Chiral 3-state clock chain, with J₁, J₂, J₃ and D₁

An infinite chain has angles φ that are multiples of 120°. The energy is the sum over i of w = J₁·2cos(φᵢ − φᵢ₋₁) + J₂·2cos(φᵢ − φᵢ₋₂) + J₃·2cos(φᵢ − φᵢ₋₃) + D₁·2cos(φᵢ − φᵢ₋₁ − 120°). Bound the least energy per site, E₀, over all sequences, for (J₁, J₂, J₃, D₁) = (2, 1, 2, −2), (−4, 4, 3, 2) and (1, −1, 2, 2).

Only the turns φᵢ − φᵢ₋₁ matter. Write each as a digit, in units of 120°. A sequence is a walk v → v′ on 9 states, the last two symbols, and w(x) is the cost of appending x. For any function u, u(v′) − u(v) telescopes, so E₀ ≥ min [w + u(v′) − u(v)] over all steps. Any cycle's mean cost is an upper bound, and the best u reaches the minimum mean cycle.

For (2, 1, 2, −2), no step is cheaper than appending 1 to 00, so E₀ ≥ −2 − 1 − 2 − 4 = −9. Let fₖ(v) = min [w + fₖ₋₁(v′)], with f₀ = 0, be the least cost of k steps from v.

v | w(0) | w(1) | w(2) | f₁ | f₂ | f₃ | f₄
00 | 12 | −9 | −3 | −9 | −18 | −21 | −24
01 | 3 | −9 | 6 | −9 | −12 | −15 | −24
02 | 3 | 0 | −3 | −3 | −9 | −18 | −21
10 | 6 | −9 | 3 | −9 | −18 | −21 | −24
11 | 3 | −3 | 0 | −3 | −6 | −15 | −18
12 | 9 | −6 | −3 | −6 | −15 | −18 | −21
20 | 6 | −3 | −3 | −3 | −12 | −15 | −21
21 | 9 | −9 | 0 | −9 | −12 | −15 | −24
22 | 3 | −6 | 3 | −6 | −15 | −18 | −21

Cutting the walk into free pieces of k steps gives E₀ ≥ min fₖ/k = −9, −9, −7, −6. Karp's algorithm finds the cycle (011), which gives E₀ ≤ −5, leaving gaps of 24%, 24%, 12%, 5.9%. Gaps are relative to the full range of the energy per site, from the minimum to the maximum mean cycle, 17. Take u = min [fₖ + 5k] over k = 0 to 4. Then no excess Δ = w + u(v′) − u(v) + 5 is negative:

v | u | Δ(0) | Δ(1) | Δ(2)
00 | −8 | 17 | 0 | 7
01 | −4 | 4 | 0 | 10
02 | −3 | 9 | 4 | 0
10 | −8 | 11 | 0 | 13
11 | 0 | 0 | 2 | 0
12 | −5 | 17 | 0 | 2
20 | −2 | 5 | 0 | 1
21 | −4 | 10 | 0 | 4
22 | −5 | 11 | 0 | 8

Δ vanishes along 11 → 10 → 01 → 11, which repeats (011), so E₀ = D₁ − J₂ − J₃ = −5. Other cycles, such as (112), have no excess either. In all, 6 steps on 5 states lie on such cycles. The largest eigenvalue of their adjacency matrix is the root 1.2599 of x³ − 2, whose logarithm, 0.231, is the residual entropy per site. Now vary D₁ alone. As E₀ is concave, certificates at the crossings and limits (not shown) prove the whole table.

a ground state | E₀ | range
(1) | 1 + 2D₁ | D₁ ≤ −4
(011) | D₁ − 3 | −4 ≤ D₁ ≤ −1
(1122) | (D₁ − 7)/2 | −1 ≤ D₁ ≤ 1/3
(022) | −3 − D₁ | D₁ ≥ 1/3

For (−4, 4, 3, 2), no step is cheaper than appending 0 to 01, so E₀ ≥ −8 − 4 − 3 − 2 = −17.

v | w(0) | w(1) | w(2) | f₁ | f₂ | f₃ | f₄
00 | 4 | 1 | −5 | −5 | −22 | −27 | −44
01 | −17 | 1 | 16 | −17 | −22 | −33 | −44
02 | −17 | 22 | −5 | −17 | −22 | −39 | −44
10 | −5 | 1 | 4 | −5 | −16 | −27 | −35
11 | −17 | 10 | 7 | −17 | −22 | −33 | −44
12 | −8 | 13 | −5 | −8 | −22 | −30 | −44
20 | −5 | 10 | −5 | −5 | −22 | −27 | −44
21 | −8 | 1 | 7 | −8 | −16 | −24 | −35
22 | −17 | 13 | 4 | −17 | −22 | −39 | −44

So E₀ ≥ min fₖ/k = −17, −11, −13, −11. Karp's algorithm finds the cycle (02), which gives E₀ ≤ −11, leaving gaps of 29%, 0, 9.5%, 0. Gaps are relative to the full range, 21. Take u = min [fₖ + 11k] over k = 0 to 4. Then no excess Δ = w + u(v′) − u(v) + 11 is negative:

v | u | Δ(0) | Δ(1) | Δ(2)
00 | 0 | 15 | 6 | 0
01 | −6 | 0 | 12 | 33
02 | −6 | 0 | 39 | 6
10 | 0 | 6 | 6 | 9
11 | −6 | 0 | 21 | 24
12 | 0 | 3 | 24 | 0
20 | 0 | 6 | 15 | 0
21 | 0 | 3 | 6 | 18
22 | −6 | 0 | 30 | 15

Δ vanishes along 02 → 20 → 02, which repeats (02), so E₀ = (J₁ − 2J₂ − 2J₃ − 2D₁)/2 = −11. No other cycle ties. A cheapest fault, …(02) 002 (02)…, pays 6 on 20 → 00. Now vary D₁ alone.

a ground state | E₀ | range
(1) | 6 + 2D₁ | D₁ ≤ −13
(011) | D₁ − 7 | −13 ≤ D₁ ≤ −4
(01) | (D₁ − 18)/2 | −4 ≤ D₁ ≤ 0
(02) | −9 − D₁ | D₁ ≥ 0

For (1, −1, 2, 2), no step is cheaper than appending 2 to 11, so E₀ ≥ −1 − 2 − 2 − 2 = −7.

v | w(0) | w(1) | w(2) | f₁ | f₂ | f₃ | f₄
00 | 2 | 2 | −4 | −4 | −8 | −9 | −16
01 | −1 | 2 | −1 | −1 | −5 | −9 | −13
02 | −1 | 5 | −4 | −4 | −5 | −12 | −16
10 | −4 | 2 | 2 | −4 | −8 | −12 | −13
11 | −1 | 8 | −7 | −7 | −11 | −15 | −19
12 | 5 | −1 | −4 | −4 | −8 | −12 | −16
20 | −4 | 8 | −4 | −4 | −8 | −12 | −16
21 | 5 | 2 | −7 | −7 | −11 | −15 | −19
22 | −1 | −1 | 2 | −1 | −8 | −12 | −16

So E₀ ≥ min fₖ/k = −7, −11/2, −5, −19/4. Karp's algorithm finds the cycle (12), which gives E₀ ≤ −4, leaving gaps of 25%, 13%, 8.3%, 6.3%. Gaps are relative to the full range, 12. Take u = min [fₖ + 4k] over k = 0 to 4. Then no excess Δ = w + u(v′) − u(v) + 4 is negative:

v | u | Δ(0) | Δ(1) | Δ(2)
00 | 0 | 6 | 6 | 0
01 | 0 | 3 | 3 | 3
02 | 0 | 3 | 6 | 0
10 | 0 | 0 | 6 | 6
11 | −3 | 6 | 12 | 0
12 | 0 | 9 | 0 | 0
20 | 0 | 0 | 12 | 0
21 | −3 | 12 | 6 | 0
22 | 0 | 3 | 0 | 6

Δ vanishes along 12 → 21 → 12, which repeats (12), so E₀ = (4J₂ + D₁ − 2J₁ − 2J₃)/2 = −4. Other cycles, such as (122), have no excess either. In all, 4 steps on 3 states lie on such cycles. The largest eigenvalue of their adjacency matrix is the root 1.3247 of x³ − x − 1, whose logarithm, 0.281, is the residual entropy per site. Now vary D₁ alone.

a ground state | E₀ | range
(1) | 4 + 2D₁ | D₁ ≤ −8
(112) | D₁ − 4 | −8 ≤ D₁ ≤ −2
(12) | (D₁ − 10)/2 | −2 ≤ D₁ ≤ 2
(122) | −4 | 2 ≤ D₁ ≤ 11/4
(0022) | (−5 − 4D₁)/4 | D₁ ≥ 11/4